Temple's inequality for a quadratic-plus-quartic potential on the line

(a) A particle on the line has H = −d²/dx² + V with V = x⁴/10 − x²/4 (ħ²/2m = 1). E₀ is its lowest energy. Enclose E₀ from the mean and variance of H in simple states, with a proved bound on the next level.
(b) As in (a), with V = 2x⁴ − x²/4.

Bounds are rounded outwards (lower ones down, upper ones up), ρ is rounded down, and energy variances are rounded up. Gaps and percentages come from the rounded numbers as printed.

(a) The ground state has no node, so work among even states. By symmetry all formulas are written for x > 0.

Let E₁ be the next level in this sector. The harmonic potential V₀ = 4x²/9 has levels eₙ = (2/3)(4n + 1). Since
  V − V₀ + 49/40 = x⁴/10 − 25x²/36 + 49/40 = (1/10)(x² − 7/2)² + x²/180 ≥ 0
min–max gives E₁ ≥ 10/3 − 49/40 = 253/120.

If E₁ ≥ ρ, then (H − E₀)(H − ρ) ≥ 0, so a state of mean energy η < ρ and variance σ² gives Temple's bounds η − σ²/(ρ − η) ≤ E₀ ≤ η. Take ρ = 21/10.

For ψ = φ = e^(−x²/3), (H − 2/3)ψ = (x⁴/10 − 25x²/36)φ. Averaging over the normalized φ², ⟨xⁿ⁺²⟩/⟨xⁿ⟩ = 3(n + 1)/4, so ⟨x²⟩ = 3/4, ⟨x⁴⟩ = 27/16, ⟨x⁶⟩ = 405/64 and ⟨x⁸⟩ = 8505/256. Then
  (ψ, (H − 2/3)ψ) = ⟨x⁴/10 − 25x²/36⟩ = 27/160 − 25/48 = −169/480
  ‖(H − 2/3)ψ‖² = ⟨x⁸/100 − 5x⁶/36 + 625x⁴/1296⟩ = 1701/5120 − 225/256 + 625/768 = 4103/15360
so η = 2/3 − 169/480 = 151/480 and σ² = 4103/15360 − (169/480)² < 0.144. Thus E₀ ≥ 151/480 − 0.144/(21/10 − 151/480) > 0.2339.

For ψ = (1 + 2x²/5)φ with φ = e^(−x²/2), Hψ = (x⁶/25 − 2x⁴/5 + 3x²/4 + 1/5)φ. Averaging over the normalized φ², ⟨xⁿ⁺²⟩/⟨xⁿ⟩ = (n + 1)/2, so ⟨x²⟩ = 1/2, ⟨x⁴⟩ = 3/4, ⟨x⁶⟩ = 15/8, ⟨x⁸⟩ = 105/16, ⟨x¹⁰⟩ = 945/32 and ⟨x¹²⟩ = 10395/64. Then
  ‖ψ‖² = ⟨4x⁴/25 + 4x²/5 + 1⟩ = 3/25 + 2/5 + 1 = 38/25
  (ψ, Hψ) = ⟨2x⁸/125 − 3x⁶/25 − x⁴/10 + 83x²/100 + 1/5⟩ = 21/200 − 9/40 − 3/40 + 83/200 + 1/5 = 21/50
  ‖Hψ‖² = ⟨x¹²/625 − 4x¹⁰/125 + 11x⁸/50 − 73x⁶/125 + 161x⁴/400 + 3x²/10 + 1/25⟩ = 2079/8000 − 189/200 + 231/160 − 219/200 + 483/1600 + 3/20 + 1/25 = 311/2000
so η = (21/50)/(38/25) = 21/76 and σ² = (311/2000)/(38/25) − (21/76)² < 0.026. Thus E₀ ≥ 21/76 − 0.026/(21/10 − 21/76) > 0.2620.

So 0.2620 ≤ E₀ ≤ 0.2764, a gap of 3.4% of the zero-point energy (0.427). Numerically (uncertified) E₀ ≈ 0.27100. On the same scale the lower bounds 0.2339 and 0.2620 miss it by 8.7% and 2.1%, and the upper bounds 0.3146 and 0.2764 by 10% and 1.3%. By Eckart's inequality the last state has a squared overlap of at least (ρ − η)/(ρ − E₀) ≥ (693/380)/(21/10 − 0.262) ≥ 0.9922 with the true one.

(b) The harmonic potential V₀ = 4x² has levels eₙ = 2(4n + 1). Since
  V − V₀ + 7/3 = 2x⁴ − 17x²/4 + 7/3 = 2(x² − 17/16)² + 29/384 ≥ 0
min–max gives E₁ ≥ 10 − 7/3 = 23/3.

Take ρ = 23/3.

For ψ = φ = e^(−x²), (H − 2)ψ = (2x⁴ − 17x²/4)φ. Averaging over the normalized φ², ⟨xⁿ⁺²⟩/⟨xⁿ⟩ = (n + 1)/4, so ⟨x²⟩ = 1/4, ⟨x⁴⟩ = 3/16, ⟨x⁶⟩ = 15/64 and ⟨x⁸⟩ = 105/256. Then
  (ψ, (H − 2)ψ) = ⟨2x⁴ − 17x²/4⟩ = 3/8 − 17/16 = −11/16
  ‖(H − 2)ψ‖² = ⟨4x⁸ − 17x⁶ + 289x⁴/16⟩ = 105/64 − 255/64 + 867/256 = 267/256
so η = 2 − 11/16 = 21/16 and σ² = 267/256 − (11/16)² = 73/128. Thus E₀ ≥ 21/16 − (73/128)/(23/3 − 21/16) = 5967/4880 > 1.222.

So 1.222 ≤ E₀ ≤ 1.313, a gap of 7.2% of the zero-point energy (1.27). Numerically (uncertified) E₀ ≈ 1.2630. On the same scale the lower bound misses it by 3.2%, and the upper by 3.9%. By Eckart's inequality this state has a squared overlap of at least (ρ − η)/(ρ − E₀) ≥ (305/48)/(23/3 − 1.222) ≥ 0.985 with the true one.